Sharing out the kinetic energy in H₇⁶⁺ as a piece of the body-centred cubic lattice

Nuclei 1–7, each of charge 1, are fixed at (0,1,1), (1,0,0), (1,0,2), (2,1,1), (3,0,2), (3,2,2) and (4,1,1), in units of 1.2/√3. An electron in ℝ³, at distances r₁, …, r₇ from them, has H = −½Δ − 1/r₁ − … − 1/r₇ in atomic units. How well do fragments of fewer than 7 nuclei bound its ground energy E from below?

Bounds are rounded outwards (lower ones down, upper ones up). Gaps, and the percentages of them closed, come from the printed bounds.

The point group C₂ makes the sites within {1,7}, {2,6} and {3,5} equivalent. The distances are
site | to 1 | to 2 | to 3 | to 4 | to 5 | to 6 | to 7
1 | 0 | 1.2 | 1.2 | 1.39 | 2.30 | 2.30 | 2.77
2 | 1.2 | 0 | 1.39 | 1.2 | 1.96 | 2.4 | 2.30
3 | 1.2 | 1.39 | 0 | 1.2 | 1.39 | 1.96 | 2.30
4 | 1.39 | 1.2 | 1.2 | 0 | 1.2 | 1.2 | 1.39

If H is an average of Hamiltonians with charges on fewer sites, E is at least the average of their ground energies, since H's ground state is a trial state for each of these fragments. If each fragment's weight is shared among its images under C₂, it's enough to match the total charges 2 on {1,7}, 2 on {2,6}, 2 on {3,5} and 1 on {4}. Single atoms do best with charge 7 each and the weights 2/7, 2/7, 2/7 and 1/7, which gives E ≥ −24.5. For more sites, a search with linear programs picks weights, and charges in steps of 0.5. Beyond pairs it skips some sets of sites, favouring the most spread out. Pairs are certified in spheroidal coordinates, larger fragments by Birman–Schwinger.

With nearest-neighbour pairs:
−½Δ − 3/r₁ − 4/r₂ (sites 1.2 apart) ≥ −10.58, weight 1/2
−½Δ − 3/r₁ − 4/r₃ (sites 1.2 apart) ≥ −10.58, weight 1/6
−½Δ − 4/r₃ − 3/r₄ (sites 1.2 apart) ≥ −10.58, weight 1/3
The charges add up: (1/2)(3) + (1/6)(3) = 2 on {1,7}; (1/2)(4) = 2 on {2,6}; (1/6)(4) + (1/3)(4) = 2 on {3,5}; (1/3)(3) = 1 on {4}. So E ≥ −(1/2)(10.58) − (1/6)(10.58) − (1/3)(10.58) ≥ −10.58.

With all pairs:
−½Δ − 3.5/r₁ − 3.5/r₄ (sites 1.39 apart) ≥ −8.99, weight 1/7
−½Δ − 3.5/r₁ − 3.5/r₅ (sites 2.30 apart) ≥ −7.68, weight 3/7
−½Δ − 3.5/r₂ − 3.5/r₆ (sites 2.4 apart) ≥ −7.61, weight 2/7
−½Δ − 3.5/r₃ − 3.5/r₄ (sites 1.2 apart) ≥ −9.55, weight 1/7
The charges add up: (1/7)(3.5) + (3/7)(3.5) = 2 on {1,7}; (2/7)(7) = 2 on {2,6}; (3/7)(3.5) + (1/7)(3.5) = 2 on {3,5}; (1/7)(3.5) + (1/7)(3.5) = 1 on {4}. So E ≥ −(1/7)(8.99) − (3/7)(7.68) − (2/7)(7.61) − (1/7)(9.55) ≥ −8.12.

With triples:
−½Δ − 2.5/r₁ − 2/r₄ − 2.5/r₅ (sites 1.39, 2.30, 1.2 apart) ≥ −6.40, weight 8/55
−½Δ − 3/r₁ − 2.5/r₄ − 3/r₅ ≥ −8.42, weight 2/11
−½Δ − 2.5/r₁ − 2/r₄ − 2.5/r₇ (sites 1.39, 2.77, 1.39 apart) ≥ −5.97, weight 7/55
−½Δ − 2.5/r₁ − 2/r₅ − 2/r₆ (sites 2.30, 2.30, 1.39 apart) ≥ −5.03, weight 2/11
−½Δ − 2/r₂ − 2/r₃ − 2.5/r₆ (sites 1.39, 2.4, 1.96 apart) ≥ −5.18, weight 4/11
The charges add up: (8/55)(2.5) + (2/11)(3) + (7/55)(5) + (2/11)(2.5) = 2 on {1,7}; (2/11)(2) + (4/11)(4.5) = 2 on {2,6}; (8/55)(2.5) + (2/11)(3) + (2/11)(2) + (4/11)(2) = 2 on {3,5}; (8/55)(2) + (2/11)(2.5) + (7/55)(2) = 1 on {4}. So E ≥ −(8/55)(6.40) − (2/11)(8.42) − (7/55)(5.97) − (2/11)(5.03) − (4/11)(5.18) ≥ −6.02.

With quadruples:
−½Δ − 1.5/r₁ − 2/r₂ − 2/r₅ − 2/r₆ (sites 1.2, 2.30, 2.30, 1.96, 2.4, 1.39 apart) ≥ −5.58, weight 2/11
−½Δ − 1.5/r₁ − 1.5/r₃ − 1.5/r₄ − 2/r₇ (sites 1.2, 1.39, 2.77, 1.2, 2.30, 1.39 apart) ≥ −5.11, weight 8/33
−½Δ − 2/r₁ − 1.5/r₄ − 1.5/r₅ − 1.5/r₆ (sites 1.39, 2.30, 2.30, 1.2, 1.2, 1.39 apart) ≥ −5.22, weight 4/11
−½Δ − 2.5/r₁ − 1.5/r₄ − 2/r₅ − 2/r₆ ≥ −6.67, weight 2/33
−½Δ − 2/r₂ − 2/r₃ − 2/r₅ − 2/r₆ (sites 1.39, 1.96, 2.4, 1.39, 1.96, 1.39 apart) ≥ −6.48, weight 5/33
The charges add up: (2/11)(1.5) + (8/33)(3.5) + (4/11)(2) + (2/33)(2.5) = 2 on {1,7}; (2/11)(4) + (4/11)(1.5) + (2/33)(2) + (5/33)(4) = 2 on {2,6}; (2/11)(2) + (8/33)(1.5) + (4/11)(1.5) + (2/33)(2) + (5/33)(4) = 2 on {3,5}; (8/33)(1.5) + (4/11)(1.5) + (2/33)(1.5) = 1 on {4}. So E ≥ −(2/11)(5.58) − (8/33)(5.11) − (4/11)(5.22) − (2/33)(6.67) − (5/33)(6.48) ≥ −5.54.

All 7 nuclei together, with 9 Sturmian shells each, give −5.1591 ≤ E ≤ −5.1508 in 1.0 s. Gaps are measured from −5.1508.
fragments | site sets tried | lower | gap/(−E) | previous gap closed | added time
atoms | 4 | −24.5 | 376% | – | –
nearest-neighbour pairs | 4 | −10.58 | 105% | 72% | 0.2 s
all pairs | 12 | −8.12 | 58% | 45% | 0.2 s
triples | 12 | −6.02 | 17% | 71% | 13 s
quadruples | 10 | −5.54 | 7.6% | 55% | 26 s

By weight, the chosen pairs are 2.04 apart, against 1.66 over all 21 pairs. Searching again without one pair and its equivalents takes −8.12 to −8.20 for {1,5}, −8.19 for {2,6}, −8.16 for {1,4} and −8.14 for {3,4}. The pair bound lets each fragment choose its own state, with these uncertified moments:
state | ⟨−½Δ⟩ | ⟨1/r⟩ at 1,7 | ⟨1/r⟩ at 2,6 | ⟨1/r⟩ at 3,5 | ⟨1/r⟩ at 4
{1,4}, charges 3.5, 3.5 | 5.39 | 2.05 | – | – | 2.05
{1,5}, charges 3.5, 3.5 | 5.97 | 1.95 | – | 1.95 | –
{2,6}, charges 3.5, 3.5 | 6.00 | – | 1.94 | – | –
{3,4}, charges 3.5, 3.5 | 5.35 | – | – | 2.13 | 2.13
all 7 | 1.2 | 0.735 | 0.811 | 0.960 | 1.36
On average they pay 5.81 of kinetic energy for 13.9 of attraction, where the real state pays 1.2 for 6.4.

The nuclei repel by at least 13.81, so the −10.58 from nearest-neighbour pairs, unlike the atoms' bound, puts this geometry above −0.5, the energy of hydrogen and 6 distant bare nuclei.